Temple–Kato bounds from the top down for a sech-type well on the line

A particle on the line has H = −d²/dx² + V with V = −4 sech²x − 10 sech⁴x (ħ²/2m = 1). E₀ < E₁ < … are its levels among even states. Starting from a crude lower bound on E₂, enclose E₁ and then E₀.

Bounds are rounded outwards (lower ones down, upper ones up), and energy variances are rounded up. Gaps and percentages come from the rounded numbers as printed.

Put y = sech²x ∈ (0, 1], so that y′ = −2y tanh x, tanh²x = 1 − y and V = −4y − 10y².

Let E₂ mean the edge of the continuum if there is no third level. The Pöschl–Teller potential V₀ = −20y has levels eₙ = −(4 − 2n)² for n < 2, and a continuum from 0. Since
  V − V₀ = 16y − 10y² = y(16 − 10y) ≥ 0
min–max gives E₂ ≥ 0.

Write η for a state's mean energy and σ² for its variance. For χ = (1/y − 6/5)φ with φ = sech³x, Hχ = (−1/y + 44/5 − 98y/5 + 12y²)φ. Averaging over the normalized φ², ⟨yⁿ⁺¹⟩/⟨yⁿ⟩ = 2(n + 3)/(2n + 7), so ⟨1/y²⟩ = 15/8, ⟨1/y⟩ = 5/4, ⟨y⟩ = 6/7, ⟨y²⟩ = 16/21, ⟨y³⟩ = 160/231 and ⟨y⁴⟩ = 640/1001. Then
  ‖χ‖² = ⟨1/y² − 12/(5y) + 36/25⟩ = 15/8 − 3 + 36/25 = 63/200
  (χ, Hχ) = ⟨−1/y² + 10/y − 754/25 + 888y/25 − 72y²/5⟩ = −15/8 + 25/2 − 754/25 + 5328/175 − 384/35 = −17/280
  ‖Hχ‖² = ⟨1/y² − 88/(5y) + 2916/25 − 9224y/25 + 14884y²/25 − 2352y³/5 + 144y⁴⟩ = 15/8 − 22 + 2916/25 − 55344/175 + 238144/525 − 3584/11 + 92160/1001 = 72637/600600
so η₁ = (−17/280)/(63/200) = −85/441 and σ₁² = (72637/600600)/(63/200) − (85/441)² < 0.347. As (H − E₁)H ≥ 0, E₁ ≥ −85/441 − 0.347/(85/441) > −1.99307.

Now E₁ ≥ −2 serves in Temple's inequality for the lowest level. For ψ = (1 + 5y/4)φ with φ = sech³x, (H + 10)ψ = (1 − 43y/4 + 45y²/2 − 25y³/2)φ. With ⟨y⁵⟩ = 256/429 and ⟨y⁶⟩ = 4096/7293 as well,
  ‖ψ‖² = ⟨1 + 5y/2 + 25y²/16⟩ = 1 + 15/7 + 25/21 = 13/3
  (ψ, (H + 10)ψ) = ⟨1 − 19y/2 + 145y²/16 + 125y³/8 − 125y⁴/8⟩ = 1 − 57/7 + 145/21 + 2500/231 − 10000/1001 = 85/143
  ‖(H + 10)ψ‖² = ⟨1 − 43y/2 + 2569y²/16 − 2035y³/4 + 775y⁴ − 1125y⁵/2 + 625y⁶/4⟩ = 1 − 129/7 + 367/3 − 7400/21 + 496000/1001 − 48000/143 + 640000/7293 = 2031/17017
so η = −10 + (85/143)/(13/3) = −18335/1859 and σ² = (2031/17017)/(13/3) − (255/1859)² < 0.00873. Thus E₀ ≥ −18335/1859 − 0.00873/(−2 + 18335/1859) > −9.86394.

Since E₀ ≤ −18335/1859, also (H + 18335/1859)(H − E₁) ≥ 0, and χ gives Kato's E₁ ≤ −85/441 + 0.347/(−85/441 + 18335/1859) < −0.15685.

So −9.86394 ≤ E₀ ≤ −9.86282, a gap of 0.027% of the zero-point energy (4.14). Numerically (uncertified) E₀ ≈ −9.863387. On the same scale the lower bound misses it by 0.013%, and the upper by 0.014%. The interval −1.99307 ≤ E₁ ≤ −0.15685, around the numerical −0.263156, is 19% of the numerical spacing.